Lowest energy at 6 flux quanta per cell in a rectangular lattice with plane group p2mm

A spinless charge in the infinite plane has H = (−i∇ − A)² + V, with

V = −0.2 C₁ − 0.2 C₂ + 0.3 C₃
C₁ = cos y
C₂ = cos x
C₃ = cos x cos y

The coordinates are the phases bᵢ·r of the cell's reciprocal basis, so ∇² = ∂x² + 0.5∂y², with energies in units of ħ²b₁²/2m. Reciprocal vectors G = (h, j) have integer entries, and |G|² = h² + 0.5j². Lengths are in units of 1/b₁. The field B = curl A is uniform, and B times the cell's area is 2π × 6. Bound the bottom E₀ of the spectrum.

Bounds are rounded outwards (lower ones down, upper ones up) unless marked ≈, and the factors exp(−X/2) and √(1 − exp(−X)) below are rounded up. Percentages come from the printed numbers.

The cell's area is 4π²/√0.5, so B ≈ 0.67523724, and without V the Landau levels are (2n + 1)B. Term by term V ≥ −(0.2×1 + 0.2×1 + 0.3×1) = −0.7, and subdividing the cell proves V ≥ v = −0.301. Hence E₀ ≥ B + v ≥ 0.374. By the diamagnetic inequality, E₀ is also at least its value with no field, which plane waves put above −0.055. To mix the two, let K = (−i∇ − A)² ≥ B and write H = 0.9K + (0.1K + V). The bracket is at least the bottom of −0.1∇² + V, which plane waves put above −0.151. So E₀ ≥ 0.9B − 0.151 ≥ 0.456, better than either.

Let P project on the lowest Landau level. It turns a wave exp(iG·r) into exp(−X/2) times a unitary, with X = |G|²/2B. These are the waves of V and V²:

wave | G² | sum of coefficients' sizes ≤ | X | exp(−X/2) ≤
C₁ | 0.5 | 1 | 0.370 | 0.832
C₂ | 1 | 1 | 0.740 | 0.691
C₃ | 1.5 | 1 | 1.1107 | 0.574
C₄ = cos 2y | 2 | 1 | 1.481 | 0.477
C₅ = cos x cos 2y | 3 | 1 | 2.22 | 0.330
C₆ = cos 2x | 4 | 1 | 2.96 | 0.228
C₇ = cos 2x cos y | 4.5 | 1 | 3.3322 | 0.189
C₈ = cos 2x cos 2y | 6 | 1 | 4.44 | 0.109

So ‖PVP‖ ≤ 0.2×0.832 + 0.2×0.691 + 0.3×0.574 = 0.4768. Each wave leaks out of the level with amplitude √(1 − exp(−X)), so the squared coupling to higher levels is at most (0.2×0.557 + 0.2×0.724 + 0.3×0.819)² ≤ 0.252. It's also at most ‖PV²P‖, and
V² = 0.0625 − 0.06 C₁ − 0.06 C₂ + 0.08 C₃ + 0.0425 C₄ − 0.06 C₅ + 0.0425 C₆ − 0.06 C₇ + 0.0225 C₈
makes that at most 0.0625 + 0.06×0.832 + 0.06×0.691 + 0.08×0.574 + 0.0425×0.477 + 0.06×0.33 + 0.0425×0.228 + 0.06×0.189 + 0.0225×0.109 ≤ 0.264. The two blocks of H are at least B − 0.4768 ≥ 0.1984 and 3B + v ≥ 1.7247. The 2×2 matrix with that diagonal and squared coupling 0.252 gives E₀ ≥ 0.048, which is no improvement. From above, the level's Gaussian state damps each wave by exp(−X). Centred at (1, 0)π, where C₁ ≈ 1.00, C₂ ≈ −1.00 and C₃ ≈ −1.00, it gives E₀ ≤ 0.534.

The unitaries for (1, 0) and (0, 1) commute up to exp(±2πi × 1/6), so they reduce to 6×6 clock and shift matrices, times phases exp(iθ₁) and exp(iθ₂). Now let P keep N levels. At each θ, Ritz's method gives an upper bound. Any E < (2N + 1)B + v is a lower one if no eigenvalue falls below it on subtracting [PV²P − (PVP)²]/[(2N + 1)B + v − E] (Schur). The best state's energy is stationary in θ, so a grid of half-spacing δ misses it by at most ½Σ|V(G)|(|h| + |j|)²δ² ≈ 0.800δ², an allowance that the lower bounds include.

N | (2N + 1)B + v | E₀ ≥ | E₀ ≤ | width/(B − E₀) | allowance for θ | time
1 | 1.72 | 0.5006 | 0.5067 | 3.6% | 7.5×10⁻⁵ | 0.6 s
2 | 3.08 | 0.5030 | 0.5050 | 1.2% | 8.4×10⁻⁶ | 0.7 s
4 | 5.78 | 0.503706 | 0.503794 | 0.051% | 8.4×10⁻⁶ | 1.3 s
8 | 11.18 | 0.5037204 | 0.5037290 | 0.0050% | 8.4×10⁻⁶ | 3.0 s

So 0.5037204 ≤ E₀ ≤ 0.5037290, and the lattice lowers the energy by between 0.1715082 and 0.1715169. The lowest level's upper bound alone finds 98% of the proved 0.1715082. At other fields:

flux quanta | B | E₀ | B − E₀
0 | 0 | [−0.055, −0.054] | [0.054, 0.055]
3 | 0.3376 | [0.187, 0.188] | [0.149, 0.151]
6 | 0.67523724 | [0.5037204, 0.5037290] | [0.1715082, 0.1715169]
12 | 1.3505 | [1.139, 1.140] | [0.210, 0.212]